A quantum dot of six unit cubes in two layers

Layer 1:
A · ·
B C ·

Layer 2:
· · ·
D E F

Layers are stacked along z, with x to the right and y up the page. Bound the lowest eigenvalue λ of the continuum −∇² in the union of A to F, with ψ = 0 on its surface. Is the seven-point finite-difference eigenvalue a bound here?

Bounds are rounded outwards (lower ones down, upper ones up). Gaps come from the printed bounds.

Enlarging the dot lowers λ, so the enclosing 3×2×2 box gives λ ≥ π²(1/9 + 1/4 + 1/4) ≥ 6.031. The ball of the same volume 6, with a radius just under 1.1273, lies lower too (Faber–Krahn), so λ ≥ π²/1.1273² ≥ 7.766. Along a wall-to-wall chord of length ℓ, the kinetic energy is at least π²/ℓ² per unit probability. Summed over the axis-parallel chords through a point, 1/ℓ² is 1/4 + 1/4 + 1/4 = 3/4 in B; 1/9 + 1/4 + 1 = 49/36 in D and E; 1/4 + 1/4 + 1 = 3/2 in C; 1/9 + 1 + 1 = 19/9 in F; 1/4 + 1 + 1 = 9/4 in A. So λ ≥ 3π²/4 ≥ 7.402.

A plane section, which costs at least its own lowest level (certified separately), can replace two of the chords. Each cube then pays for its section and for the chord normal to it.

normal | sections and their lower bounds | a cheapest cube | λ ≥
x | ABD 9.58; CE 12.33; F 19.73 | D: 9.58 + π²/9 | 10.67
y | BCDEF 4.69; A 19.73 | B: 4.69 + π²/4 | 7.15
z | ABC 9.58; DEF 10.96 | B: 9.58 + π²/4 | 12.04

The inscribed 2×1×2 box BCDE gives λ ≤ 3π²/2 ≤ 14.81. A better trial state mixes the normalized ground states of three boxes, each extended by zero: u₁ on BCDE (2×1×2, level 14.81), u₂ on DEF (3×1×1, level 20.84) and u₃ on AB (1×2×1, level 22.21). Where they overlap, (∫uᵢuⱼ, ∫∇uᵢ·∇uⱼ) is (0.486, 6.54) for u₁u₂; (0.216, 1.61) for u₁u₃. These are rounded to the safe side, and ψ = 10u₁ + u₂ + 2u₃ has ∫ψ² ≥ 123.36 and ∫|∇ψ|² ≤ 1785.88, so λ ≤ 14.48.

Hersch's method gives each shared face its own number p, and adds p∫ψ² over that face to the energy on one side and −p∫ψ² on the other, which changes nothing in total. Each cube then separates into intervals with these Robin coefficients at their ends (∞ at walls), and λ is at least the lowest cube's level. The table gives each interval's two coefficients and its ground state, with rounded constants and coordinates measured within the cube, and adds up the exact levels, each rounded down.

cube | x ends: ground state | y | z | level ≥
A | (∞, ∞): sin(πx) | (−2.5, ∞): sinh(2.46(1−y)) | (∞, ∞): sin(πz) | 9.86 − 6.08 + 9.86 = 13.64
B | (∞, 0.7): sin(1.92x) | (∞, 2.5): sin(2.38y) | (∞, 0.8): sin(1.96z) | 3.68 + 5.66 + 3.83 = 13.17
C | (−0.7, ∞): sin(0.921(1−x)) | (∞, ∞): sin(πy) | (∞, 0): sin(πz/2) | 0.84 + 9.86 + 2.46 = 13.16
D | (∞, 0.2): sin(1.69x) | (∞, ∞): sin(πy) | (−0.8, ∞): sin(0.759(1−z)) | 2.85 + 9.86 + 0.57 = 13.28
E | (−0.2, 2.5): sin(0.994(1−x) + 0.38) | (∞, ∞): sin(πy) | (0, ∞): cos(πz/2) | 0.98 + 9.86 + 2.46 = 13.30
F | (−2.5, ∞): sinh(2.46(1−x)) | (∞, ∞): sin(πy) | (∞, ∞): sin(πz) | −6.08 + 9.86 + 9.86 = 13.64

Hence λ ≥ 13.16, set by C, which beats the planes' 12.04. Subdividing tightens this. Each row below uses the optimal p on its grid for the lower bound, and Rayleigh–Ritz with piecewise triquadratic functions for the upper one. Graded parts grow as 1:3:5 from both ends.

parts per side | numbers p | functions | lower | upper | gap/upper | time
1 | 6 | 13 | 13.26 | 14.24 | 6.9% | 9 ms
2 equal | 96 | 219 | 13.48 | 14.05 | 4.1% | 30 ms
4 equal | 960 | 2359 | 13.70 | 13.95 | 1.8% | 0.2 s
4 graded | 960 | 2359 | 13.76 | 13.94 | 1.3% | 0.2 s
6 graded | 3456 | 8723 | 13.836 | 13.919 | 0.60% | 1.3 s

On a box, the seven-point Laplacian always underestimates λ. On this region it gives, in floating point:

spacing | inner points | eigenvalue | verdict
1/2 | 13 | 12.465 | too low
1/3 | 74 | 13.392 | too low
1/4 | 219 | 13.684 | too low
1/6 | 905 | 13.860 | inside the enclosure
1/8 | 2359 | 13.907 | inside the enclosure
1/12 | 8723 | 13.928 | too high

It errs on both sides, so it is no bound of either kind.